Nucleation of superconductivity in a film in a stepped magnetic field

The linearized Ginzburg–Landau operator H = −∂²/∂x² + (−i∂/∂y − A(x))² acts in the continuum strip, with ψ = 0 at x = 0 and ∂ψ/∂x = 0 at x = 2.5. The field B = A′ is 1 for 0 < x < 0.5 and 2 for 0.5 < x < 2.5, and A(0) = 0. Enclose E, the bottom of the spectrum.

Bounds are rounded outwards (lower ones down, upper ones up), and the least values of G and the parabolas' minima are rounded down. Gaps come from the printed numbers.

Here A = x and 2x − 0.5 in turn. For ψ = e^(iky)f(x), the potential for f is (A − k)², with lowest level E(k).

From above, take f = −15 + 32x − 4x² on 0.5 < x < 2.5, and 0 elsewhere.
x | ∫f² | ∫f′² | ∫Af² | ∫A²f²
0.5 to 2.5 | 19456/15 | 2528/3 | 13184/3 | 1654144/105
The best k is ⟨A⟩ ≈ 3.38816, with energy 0.6497 + 12.1457 − 11.4796, so E ≤ 1.316.

At k = 3.4, for any continuous F, expanding ∫(f′ + Ff)² ≥ 0 bounds E(k) by the least of G = F′ − F² + (A − 3.4)².
x | F | G | least
0 to 0.25 | −2 − 2.32x | 5.24 − 16.08x − 4.3824x² | 0.946
0.25 to 0.5 | −2.5 − 0.32x | 4.99 − 8.4x + 0.8976x² | 1.014
0.5 to 0.75 | −3.16 + x | 6.2244 − 9.28x + 3x² | 0.951
0.75 to 1 | −3.55 + 1.52x | 4.1275 − 4.808x + 1.6896x² | 1.009
1 to 1.25 | −3.67 + 1.64x | 3.3811 − 3.5624x + 1.3104x² | 0.975
1.25 to 1.5 | −3.67 + 1.64x | 3.3811 − 3.5624x + 1.3104x² | 0.959
1.5 to 1.75 | −3.61 + 1.6x | 3.7779 − 4.048x + 1.44x² | 0.945
1.75 to 2 | −3.33 + 1.44x | 5.5611 − 6.0096x + 1.9264x² | 0.943
2 to 2.25 | −2.77 + 1.16x | 8.6971 − 9.1736x + 2.6544x² | 0.967
2.25 to 2.5 | −1.51 + 0.6x | 13.5299 − 13.788x + 3.64x² | 0.934
The boundary term has the right sign, as F(2.5) = −0.01 ≤ 0, so E(3.4) ≥ 0.934, against an uncertified estimate of 1.181.

A ranges from 0 to 4.5, and beyond those k the potential only rises. In between, E(k) − k² is a minimum of functions linear in k, so it's concave and lies above its chords. Fine step potentials bound E(k) at each node:
k | E(k) ≥ | parabola below E back to the last node (rounded) | its minimum
0 | 4.599 | – | –
2.1 | 1.831 | k² − 3.4181k + 4.5990 | 1.678 at 1.71
3 | 1.273 | k² − 5.7200k + 9.4330 | 1.253 at 2.86
3.3 | 1.188 | k² − 6.58333k + 12.02300 | 1.187 at 3.29
3.41 | 1.181 | k² − 6.7736k + 12.6510 | 1.180 at 3.39
3.5 | 1.185 | k² − 6.8656k + 12.9644 | 1.180 at 3.433
3.7 | 1.231 | k² − 6.9700k + 13.3300 | 1.185 at 3.5
4.5 | 1.999 | k² − 7.2400k + 14.3290 | 1.231 at 3.7
The weakest stretch, 3.3 to 3.41, gives E ≥ 1.180.

Finite elements at k = 3.416 give E ≤ 1.18119. Adding nodes where the bound is weakest, with each E(k) bounded to five places:
nodes | weakest k | lower | gap/max abs(B) | seconds
2 | 2.54 | −1.9 | 1.5 | 0.05
4 | 3.51 | 1.01 | 0.086 | 0.08
7 | 3.41 | 1.1769 | 0.0021 | 0.1
10 | 3.42 | 1.18098 | 1.1e-4 | 0.2
With 10 nodes, the parabolas stay above the unrounded upper bound outside [3.39, 3.5], so any minimizing k lies there.

At k = 3.416, ⟨x⟩ ≈ 1.96, ⟨(A − k)²⟩ ≈ 0.585 and E″ ≈ 1.2, and the regions hold 8.1e-4 and 0.99919 of the state (uncertified).